Weighted clusters for the spin-1 Heisenberg model on an eight-coordinated tetragonal net, J = (0.5, 1)

Spins 1 sit on an infinite eight-coordinated tetragonal net. Its 3D cell has four sites (A1 to A4), and A2(0,0,−2) is A2 shifted by (0,0,−2) cells. Each cell's 16 bonds form two symmetry classes:
class 1, J₁ = 0.5: A1–A2, A1–A2(0,0,−2), A1–A4(−1,0,1), A1–A4(−1,0,−1), A2–A3(−1,0,1), A2–A3(−1,0,−1), A3–A4, A3–A4(0,0,2) (making one-dimensional strands)
class 2, J₂ = 1: A1–A2(0,1,0), A1–A2(0,1,−1), A1–A4, A1–A4(0,0,−1), A2–A3, A2–A3(0,0,−1), A3–A4(0,−1,0), A3–A4(0,−1,1) (making one-dimensional strands)
H = Σ J Sᵢ·Sⱼ counts each bond once, with ħ = 1. Bound the ground-state energy per site, e.

Bounds are rounded outwards (lower ones down, upper ones up), and a tiny safety margin can shift even round values. Gaps and percentages come from the printed numbers.

Let c₁, c₂ be the means of ⟨S·S⟩ over each class. Then e = c₁ + 2c₂. Adding angular momenta shows 4c₂ ≥ −5 on a four-arm star (A1, A4, A2(0,1,0), A4(0,0,−1), A2(0,1,−1)) and 4c₁ + 4c₂ ≥ −9 on an eight-arm star. Multiplying by 0.25 and 0.25 and summing gives e ≥ −3.5000.

Any state bounds e from above. These repeat a unit along the given cell vectors, perhaps with commuting or disjoint gates on top, so that interval arithmetic can evaluate them on the infinite lattice.
optimized unit | repeated by | e ≤
four unentangled spins | (1,0,0) (0,1,0) (0,0,1) | −3 + 10⁻⁶
four spins with 16 commuting gates exp(−iθSᶻSᶻ), one a bond, in local axes | (1,0,0) (0,1,0) (0,0,1) | −3.2167
two 10-site clusters | (1,1,−1) (1,0,1) (1,−1,−2) | −3.1530
two 10-site clusters joined by five 3-site gates | (1,1,−2) (1,0,1) (0,1,2) | −3.1953

For Anderson's cluster bound, spread one cell's total couplings, 4 for c₁ and 8 for c₂, over the matching terms in a cluster, to make an operator W. Averaged over its symmetry copies, ⟨W⟩ = 4e in the ground state, so e ≥ λ/4 for its lowest eigenvalue λ. The weights can be tuned, and other terms added with weights that cancel over equivalent places, since neither changes that average. These are five of 36 clusters tried with tuned weights, each the best trade-off of bound and simplicity in its size range, except IV, picked as a weaker contrast:
I, A1 with four of its eight neighbours: A1, A2(0,1,0), A4, A4(0,0,−1), A2(0,0,−2)
II, A1 with five of its eight neighbours: A1, A2(0,1,0), A4, A4(0,0,−1), A2(0,1,−1), A2(0,0,−2)
III, A1 with six of its eight neighbours and one further site: A1, A2(0,1,0), A4, A4(0,0,−1), A2(0,1,−1), A3(0,1,−1), A2(0,0,−2), A4(−1,0,−1)
IV, a class-1 square with four of its 22 neighbours: A1, A2, A3(−1,0,1), A4(−1,0,1), A3, A1(0,−1,0), A1(−1,0,1), A3(−1,1,1)
V, A1 with its eight neighbours and one further site: A1, A4, A2(0,1,0), A4(0,0,−1), A2(0,1,−1), A3(0,1,−1), A2, A2(0,0,−2), A4(−1,0,1), A4(−1,0,−1)

The table has certified lower bounds on e, with the number of free weights in brackets. The gap is from a row's best bound to the best trial state's energy, relative to that energy's magnitude, 3.2167.
cluster | sites | bonds by class | equal weights | tuned weights | added pair terms | added four-site terms | gap | seconds
I | 5 | 1+3 | −3.7764 | −3.7764 (2) | −3.7764 (4) | none free | 17% | <0.1
II | 6 | 1+4 | −3.6636 | −3.6636 (3) | −3.6636 (12) | −3.6636 (21) | 14% | 0.1
III | 8 | 2+8 | −3.6044 | −3.5001 (3) | −3.5001 (10) | −3.5001 (23) | 8.8% | 0.6
IV | 8 | 4+4 | −3.8184 | none free | none free | none free | 19% | <0.1
V | 10 | 4+8 | −3.4744 | −3.4111 (1) | −3.4111 (4) | not run | 6.0% | 5
On V, tuned weights close 25% of the gap from −3.4744 and added pair terms none. The 6 sites of II beat the 8 of IV by 0.1548.

Number the sites of V from 1 to 10. Each row's terms share its weight evenly.
for | terms | equal weight | mean in a ground state of that W | tuned weight
c₁ | 1–7, 1–8, 1–9, 1–10 | 4 | −1.119 | 4
c₂ | 1–2, 1–3, 1–4, 1–5 | 4 | −1.111 | 7.4
c₂ | 2–6, 3–6, 4–6, 5–6 | 4 | −1.245 | 0.6
Equal weights let c₂ be −1.245 on 2–6 but −1.111 on the equivalent 1–2. Tuning gives these two terms the weights 0.15 and 1.9, and both means become −1.186 in a mixture of the tuned W's lowest states. For total Sᶻ = 4, 5, 6, 7, 8, W's lowest levels are −13.6441, −13.6441, −13.6441, −13.0641, −12.3678, and no other sector goes below the least of them. With these rounded weights, interval Cholesky factorization proves W ≥ −13.6441, so e ≥ −3.4111.

So −3.4111 ≤ e ≤ −3.2167, which is 0.2167 to 0.4111 below the unentangled state's −3. Quantum Monte Carlo on 768 sites at temperature 1/20 gives an uncertified −3.2490 ± 0.0007, 83% of the way from the lower bound to the upper.
uncertified mean | optimum of cluster V | best trial state | difference × coefficient in e
c₁ | −1.0393 | −1.0098 | 0.0295
c₂ | −1.1858 | −1.1035 | 0.1646
The last column adds up to 0.1941, which differs from cluster V's gap of 0.1944 owing to rounding.

Retuning cluster III, without added terms, at other values of J₁ gives these bounds, beside its uncertified means:
J₁ | e ≥ | c₁ | c₂
−0.1 | −2.7001 | 1.00 | −1.25
0.1 | −2.6557 | −0.87 | −1.24
0.3 | −3.0504 | −1.07 | −1.20
0.7 | −3.9821 | −1.24 | −1.12
0.9 | −4.4884 | −1.29 | −1.08
1.3 | −5.5488 | −1.36 | −1.01
Used as a trial state at another J₁, the original ground state has energy e + (2c₁)(J₁ − 0.5), which can't be below that row's bound. Since e ≤ −3.2167, J₁ = 1.3 gives c₁ ≥ (−5.5488 + 3.2167)/1.6 ≥ −1.458 and J₁ = 0.1 gives c₁ ≤ (−2.6557 + 3.2167)/(−0.8) ≤ −0.701.